Two-dimensional H in a trap and in an electric field of 0.1, odd in x: a moment bootstrap for the energy, and which identities to add

An electron moves in the xz plane at distance r from a nucleus of charge 1 fixed at the origin. A harmonic trap of frequency 0.25 is centred on the origin. An electric field of 0.1 is parallel to z. E is the lowest level that is odd in x. In atomic units
  H = −∇²/2 + V, with V = −1/r + z/10 + r²/32.
A large variational calculation gives E ≈ −0.055813 (computed). The task is to prove a lower bound without a basis set.

The configurations are |z| ≤ r. The lowest state is unique and has no nodes beyond those that its symmetry forces, so it is χ times a function of r and z, where χ = x. As ∇²χ = 0, ∇²(χf) = χΔf, where Δf = ∇²f + 2∇χ·∇f/χ. Then
  |∇r|² = 1, |∇z|² = 1, ∇r·∇z = z/r, Δr = 3/r, Δz = 0.

Let ψ be the lowest state, ⟨X⟩ the mean of X with weight |ψ|², and g = ∇ ln(ψ/χ). For any function f, ⟨f(H − E)⟩ = 0, which after integrating by parts reads
  ⟨f|g|²/2 + f(V − E) − Δf/4⟩ = 0.
For any vector field Y, integrating by parts gives
  ⟨Y·g + div Y/2⟩ = 0,
where div includes the weight |χ|², so that div(h∇v) = ∇h·∇v + hΔv. Here Y and ∇f must stay bounded near the charges, have no jumps, and grow at most like a power, so that no boundary term is left. The bootstrap keeps a few of these identities, forgets that they come from a wave function, and allows any probability distribution of the configuration and of g that satisfies them. The bound is the lowest energy of any allowed distribution. An identity that this distribution already satisfies can't improve it alone. One that it violates may not either, if other distributions tie with it. To prove a bound, add the identities with multipliers, so that f and Y become sums, and κ multiplies the virial theorem, ⟨|g|²/2 − V′/2⟩ = 0, where V′ is the derivative of V with respect to a dilation, which multiplies each term by its degree in length. Completing the square in g gives
  ⟨f(V − E) − κV′/2 − Δf/4 + div Y/2 − |Y|²/(2(f + κ))⟩ ≤ 0, provided that f ≥ 0 and f + κ ≥ 0.
So if the function in these brackets is nowhere negative with E₀ in place of E, then (E − E₀)⟨f⟩ ≥ 0, and E ≥ E₀. “Proved” means that this was verified rigorously for all configurations by Bernstein subdivision. Proved bounds are rounded down, and the gaps and their percentages come from the bounds and E as printed. Limits are for ε → 0⁺, and a vanishing probability can still add to a mean that is large there. The distributions are rounded, so they meet even the kept identities only to within about 3% of their terms.

Each round scans a list of 28 simple identities for single additions, taking each f with its matching Y. It also looks for groups, by adding all the identities up to some degree and, if they gain, dropping the least useful in turn. It sets aside additions that gain too little, are numerically doubtful, or would bring more than 6 new identities or 17 in all. Of the rest it keeps the one with the largest estimate of ln(old gap/new gap)/(n + 1), even if another has a better bound. Here n is the number of identities added, and the gap is to the computed E. Any other additions shown are picked afterwards, and only if their bounds are worse and don't nearly tie. The tests on the distributions also come afterwards, and play no part in the choice.

Start with (1) and (2):
  (1) f = 1: ⟨|g|²⟩/2 − ⟨1/r⟩ + ⟨z⟩/10 + ⟨r²⟩/32 − E = 0.
  (2) Y = ∇r: ⟨∇r·g⟩ + 3⟨1/r⟩/2 = 0.
With f = 1 and Y = 0.7∇r, E ≥ −0.3 is proved, which leaves a gap of 0.24 to the computed E.
The allowed distribution with the lowest energy is about this one (computed), which no wave function has:
  probability 1 at r = 2.03, z = −2.03 (along −z), with g = −0.7∇r

Round 1. Some of the candidate identities, tested on this distribution with E = −0.3:
  (3) The virial theorem, from ⟨[H, G]⟩ = 0 for the generator G of dilations: ⟨|g|²⟩/2 − ⟨1/r⟩/2 − ⟨z⟩/20 − ⟨r²⟩/32 = 0.
    Here the left side is 0.245 − 0.246 + 0.102 − 0.129 ≈ −0.028.
  (4) Y = ∇z: ⟨∇z·g⟩ = 0.
    Here the left side is 0.700.
  (5) Y = z∇r: ⟨z∇r·g⟩ + 2⟨z/r⟩ = 0.
    Here the left side is 1.42 − 2.00 ≈ −0.58.
  (6) Y = z∇z: ⟨z∇z·g⟩ + 1/2 = 0.
    Here the left side is −1.42 + 0.50 ≈ −0.92.
  (7) Y = r∇r: ⟨r∇r·g⟩ + 2 = 0.
    Here the left side is −1.42 + 2.00 ≈ 0.58.
Adding identities to those kept so far would give (computed):
  (3): no gain (meaning under about 1% of what is left to gain)
  (4), (5), (6) and (7): E ≥ −0.077
  (4): E ≥ −0.156
Keep (4), (5), (6) and (7). Leaving one of them out would give, for example (computed):
  (4), (5) and (6) alone: E ≥ −0.138
  (4), (5) and (7) alone: E ≥ −0.096
With f = 1 and Y = (0.667 + 0.14r + 0.04z)∇r + (0.225 − 0.015z)∇z, E ≥ −0.077 is proved, which leaves a gap of 0.021.

Round 2. Some of the candidate identities:
  (8) f = z: ⟨z|g|²⟩/2 − ⟨z/r⟩ + ⟨z²⟩/10 + ⟨r²z⟩/32 − E⟨z⟩ = 0.
  (9) f = r²: ⟨r²|g|²⟩/2 − 2 − ⟨r⟩ + ⟨r²z⟩/10 + ⟨r⁴⟩/32 − E⟨r²⟩ = 0.
  (10) Y = r∇z: ⟨r∇z·g⟩ + ⟨z/r⟩/2 = 0.
  (11) f = r: ⟨r|g|²⟩/2 − 3⟨1/r⟩/4 − 1 + ⟨rz⟩/10 + ⟨r³⟩/32 − E⟨r⟩ = 0.
  (12) Y = r²∇r: ⟨r²∇r·g⟩ + 5⟨r⟩/2 = 0.
Adding identities to those kept so far would give (computed):
  (8): no gain
  (10): no gain
  (11): no gain
  (9) and (12): E ≥ −0.0618
Keep (9) and (12). Leaving one of them out would give, for example (computed):
  (9) alone: no gain
With f = 1 + 0.016r² and Y = (0.688 + 0.098r + 0.058z + 0.04r²)∇r + (0.2228 − 0.02z)∇z, E ≥ −0.0619 is proved, which leaves a gap of 0.0061.

Round 3. Some of the candidate identities:
  (13) f = rz: ⟨rz|g|²⟩/2 − 5⟨z/r⟩/4 − ⟨z⟩ + ⟨rz²⟩/10 + ⟨r³z⟩/32 − E⟨rz⟩ = 0.
  (14) Y = rz∇r: ⟨rz∇r·g⟩ + 5⟨z⟩/2 = 0.
Adding identities to those kept so far would give (computed):
  (13) and (14): E ≥ −0.0575
  (8): E ≥ −0.0613
  (3): E ≥ −0.0612
Keep (13) and (14). Leaving one of them out would give, for example (computed):
  (13) alone: E ≥ −0.0608
  (14) alone: E ≥ −0.0588
With f = 1 + 0.0081r² − 0.006rz and Y = (0.6671 + 0.1113r + 0.06453z + 0.026r² − 0.0138rz)∇r + (0.2143 − 0.017z)∇z, E ≥ −0.05758 is proved, which leaves a gap of 0.0018.

Round 4. Some of the candidate identities:
  (15) Y = z²∇z: ⟨z²∇z·g⟩ + ⟨z⟩ = 0.
  (16) Y = r²∇z: ⟨r²∇z·g⟩ + ⟨z⟩ = 0.
Adding identities to those kept so far would give (computed):
  (15): E ≥ −0.05748
  (3), (10) and (11): E ≥ −0.05618
  (16): E ≥ −0.05717
  (3): E ≥ −0.05733
  (8): E ≥ −0.05746
Keep (3), (10) and (11). Leaving one of them out would give, for example (computed):
  (3) and (11) alone: E ≥ −0.05731
  (10) and (11) alone: E ≥ −0.05675
With f = 1 + 0.08r + 0.0042r² − 0.0033rz, Y = (0.731 + 0.14885r + 0.03568z + 0.0351r² − 0.0097rz)∇r + (0.15365 + 0.06r − 0.00741z)∇z and κ = 0.073, E ≥ −0.05619 is proved, which leaves a gap of 0.00038.

Round 5. Some of the candidate identities:
  (17) Y = z²∇r: ⟨z²∇r·g⟩ + 5⟨z²/r⟩/2 = 0.
Adding identities to those kept so far would give (computed):
  (16): E ≥ −0.05606
  (17): E ≥ −0.05601
Keep (17). With f = 1 + 0.11r + 0.0027r² − 0.00173rz, Y = (0.75198 + 0.167r + 0.04178z + 0.0383r² − 0.007rz + 0.0006z²)∇r + (0.16606 + 0.06r − 0.00837z)∇z and κ = 0.09, E ≥ −0.056018 is proved, which leaves a gap of 0.00021.

Round 6. Some of the candidate identities:
  (18) f = z²: ⟨z²|g|²⟩/2 − 1/2 − ⟨z²/r⟩ + ⟨z³⟩/10 + ⟨r²z²⟩/32 − E⟨z²⟩ = 0.
  (19) f = rz²: ⟨rz²|g|²⟩/2 − ⟨r⟩/2 − 7⟨z²/r⟩/4 − ⟨z²⟩ + ⟨rz³⟩/10 + ⟨r³z²⟩/32 − E⟨rz²⟩ = 0.
  (20) Y = rz²∇r: ⟨rz²∇r·g⟩ + 3⟨z²⟩ = 0.
Adding identities to those kept so far would give (computed):
  (8), (15) and (18): E ≥ −0.055950
  (19) and (20): E ≥ −0.055978
  (8): no gain
  (18): E ≥ −0.055998
  (15): no gain
Keep (8), (15) and (18). Leaving one of them out would give, for example (computed):
  (8) and (18) alone: E ≥ −0.055977
  (8) and (15) alone: no gain
With f = 1 + 0.117r + 0.009z + 0.00204r² − 0.00217rz + 0.0006z², Y = (0.75705 + 0.17174r + 0.05066z + 0.0386r² − 0.0059rz + 0.0015z²)∇r + (0.17743 + 0.057r − 0.00685z + 0.00009z²)∇z and κ = 0.095, E ≥ −0.055955 is proved, which leaves a gap of 0.00014.

With 17 identities, the gap is 0.058% of the first one.